Four estimates tested against bounds for a lattice exciton on a square antiprism

The bonds ⟨ij⟩ are 1–2, 1–3, 1–7, 1–8, 2–3, 2–4, 2–8, 3–4, 3–5, 4–5, 4–6, 5–6, 5–7, 6–7, 6–8, 7–8. An electron hops with amplitude −t and a hole with −t′. They have energy U on the same site and V on bonded sites. On which side of the lowest eigenvalue E₀ do the usual estimates from three moments of a state φ fall?
  (a) t = 1; t′ = 4; U = −2; V = −1; φ is built from a configuration of lowest energy
  (b) t = 3; t′ = 3; U = −8; V = −1; φ is built from a configuration of lowest energy
  (c) t = 1; t′ = 3; U = −8; V = 0; φ is built from a configuration of lowest energy

Bounds are rounded outwards (lower ones down, upper ones up), while estimates and Ritz values are rounded to the nearest. Percentages come from the rounded numbers as printed.

(a) Let ψ depend on the particles' sites, in the order named. No off-diagonal element is positive, so by Perron–Frobenius some ground state is nonnegative and has every symmetry. Up to the site permutations (1 2 3 4 5 6 7 8) and (1 3)(4 8)(5 7), the amplitudes (with their weights) are ψ₁ on [1,1] (8), ψ₂ on [1,2] (16), ψ₃ on [1,3] (16), ψ₄ on [1,4] (16), ψ₅ on [1,5] (8). The weight w counts the configurations that share an amplitude. H is symmetric for the squared norm Σ wψ², and ⟨H⟩ = Σ wψ(Hψ)/Σ wψ². On the amplitudes, H acts as
  (Hψ)₁ = −2ψ₁ − 10ψ₂ − 10ψ₃
  (Hψ)₂ = −5ψ₁ − 6ψ₂ − 5ψ₃ − 5ψ₄
  (Hψ)₃ = −5ψ₁ − 5ψ₂ − ψ₃ − 5ψ₄ − 5ψ₅
  (Hψ)₄ = −5ψ₂ − 5ψ₃ − 5ψ₄ − 5ψ₅
  (Hψ)₅ = −10ψ₃ − 10ψ₄

φ = (1, 0, 0, 0, 0) has Hφ = (−2, −5, −5, 0, 0) and H²φ = (104, 65, 40, 50, 50). Its means of H, H² and H³ are −16/8, 832/8, −10064/8, so its energy is η = −2, with variance σ² = 100 and third central moment κ = −650. In the span of φ and Hφ, the Ritz values are η + y ± √(y² + σ²) with y = κ/(2σ²), here −21/4 ± √(169/16 + 100) ≈ −15.765, 5.265, and φ's squared overlap with the lower state is p = [1 + y/√(y² + σ²)]/2 ≈ 0.345.

For any positive ψ, the lowest level is a weighted average of the entry-by-entry ratios Hψ/ψ, as the overlap of ψ with that nonnegative ground state shows. So the least ratio is a lower bound (Barta), while ⟨H⟩ is an upper bound. ψ = (60, 57, 56, 52, 52) gives Hψ = (−1250, −1182, −1161, −1085, −1080), with ratios of about −20.83, −20.74, −20.73, −20.87, −20.77. The least gives E₀ ≥ −1085/52 ≥ −20.8654, and ⟨H⟩ = (−600000 − 1077984 − 1040256 − 902720 − 449280)/(28800 + 51984 + 50176 + 43264 + 21632) ≤ −20.7817.

Hence −20.8654 ≤ E₀ ≤ −20.7817, a gap of 0.45% of the trial energy's depth below the best unsymmetrized configuration (at −2). Numerically (uncertified) E₀ ≈ −20.7819, so the lower bound has over 99% of the slack.

Set against that enclosure, the estimates from φ (with the Ritz values and p unrounded) are
  Weinstein, η − σ: −12.000, above E₀
  Temple, η − σ²/(β − η) with the upper Ritz value for β: −15.765, above E₀
  Davidson, which multiplies the lower Ritz value's gain on η by 2 − p: −24.775, below E₀
  connected moments, η − σ⁴/κ: 13.385, above E₀
Temple's formula has returned the lower Ritz value, an upper bound: it needs a β that is at most the second level. Weinstein's interval η ± σ always holds some level, but here not the lowest.

(b) Now
  (Hψ)₁ = −8ψ₁ − 12ψ₂ − 12ψ₃
  (Hψ)₂ = −6ψ₁ − 7ψ₂ − 6ψ₃ − 6ψ₄
  (Hψ)₃ = −6ψ₁ − 6ψ₂ − ψ₃ − 6ψ₄ − 6ψ₅
  (Hψ)₄ = −6ψ₂ − 6ψ₃ − 6ψ₄ − 6ψ₅
  (Hψ)₅ = −12ψ₃ − 12ψ₄

φ = (1, 0, 0, 0, 0) has Hφ = (−8, −6, −6, 0, 0) and H²φ = (208, 126, 90, 72, 72). Its means of H, H² and H³ are −64/8, 1664/8, −34048/8, so η = −8, with σ² = 144 and κ = −288. The Ritz values are −9 ± √(1 + 144) ≈ −21.042, 3.042, and p ≈ 0.458.

ψ = (45, 34, 33, 29, 29) gives Hψ = (−1164, −880, −855, −750, −744), with ratios of about −25.87, −25.88, −25.91, −25.86, −25.66. The least gives E₀ ≥ −285/11 ≥ −25.9091, and ⟨H⟩ = (−419040 − 478720 − 451440 − 348000 − 172608)/(16200 + 18496 + 17424 + 13456 + 6728) ≤ −25.8603.

Hence −25.9091 ≤ E₀ ≤ −25.8603, a gap of 0.27% of the trial energy's depth below the best unsymmetrized configuration (at −8). Numerically E₀ ≈ −25.8605, so the lower bound has over 99% of the slack.

Set against that enclosure, the estimates from φ (with the Ritz values and p unrounded) are
  Weinstein: −20.000, above E₀
  Temple: −21.042, above E₀
  Davidson: −28.104, below E₀
  connected moments: 64.000, above E₀

(c) Now
  (Hψ)₁ = −8ψ₁ − 8ψ₂ − 8ψ₃
  (Hψ)₂ = −4ψ₁ − 4ψ₂ − 4ψ₃ − 4ψ₄
  (Hψ)₃ = −4ψ₁ − 4ψ₂ − 4ψ₄ − 4ψ₅
  (Hψ)₄ = −4ψ₂ − 4ψ₃ − 4ψ₄ − 4ψ₅
  (Hψ)₅ = −8ψ₃ − 8ψ₄

φ = (1, 0, 0, 0, 0) has Hφ = (−8, −4, −4, 0, 0) and H²φ = (128, 64, 48, 32, 32). Its means of H, H² and H³ are −64/8, 1024/8, −15360/8, so η = −8, with σ² = 64 and κ = 128. The Ritz values are −7 ± √(1 + 64) ≈ −15.062, 1.062, and p ≈ 0.562.

ψ = (44, 27, 26, 22, 22) gives Hψ = (−776, −476, −460, −388, −384), with ratios of about −17.64, −17.63, −17.69, −17.64, −17.45. The least gives E₀ ≥ −230/13 ≥ −17.6924, and ⟨H⟩ = (−273152 − 205632 − 191360 − 136576 − 67584)/(15488 + 11664 + 10816 + 7744 + 3872) ≤ −17.6327.

Hence −17.6924 ≤ E₀ ≤ −17.6327, a gap of 0.62% of the trial energy's depth below the best unsymmetrized configuration (at −8). Numerically E₀ ≈ −17.6329, so the lower bound has over 99% of the slack.

Set against that enclosure, the estimates from φ (with the Ritz values and p unrounded) are
  Weinstein: −16.000, above E₀
  Temple: −15.062, above E₀
  Davidson: −18.155, below E₀
  connected moments: −40.000, below E₀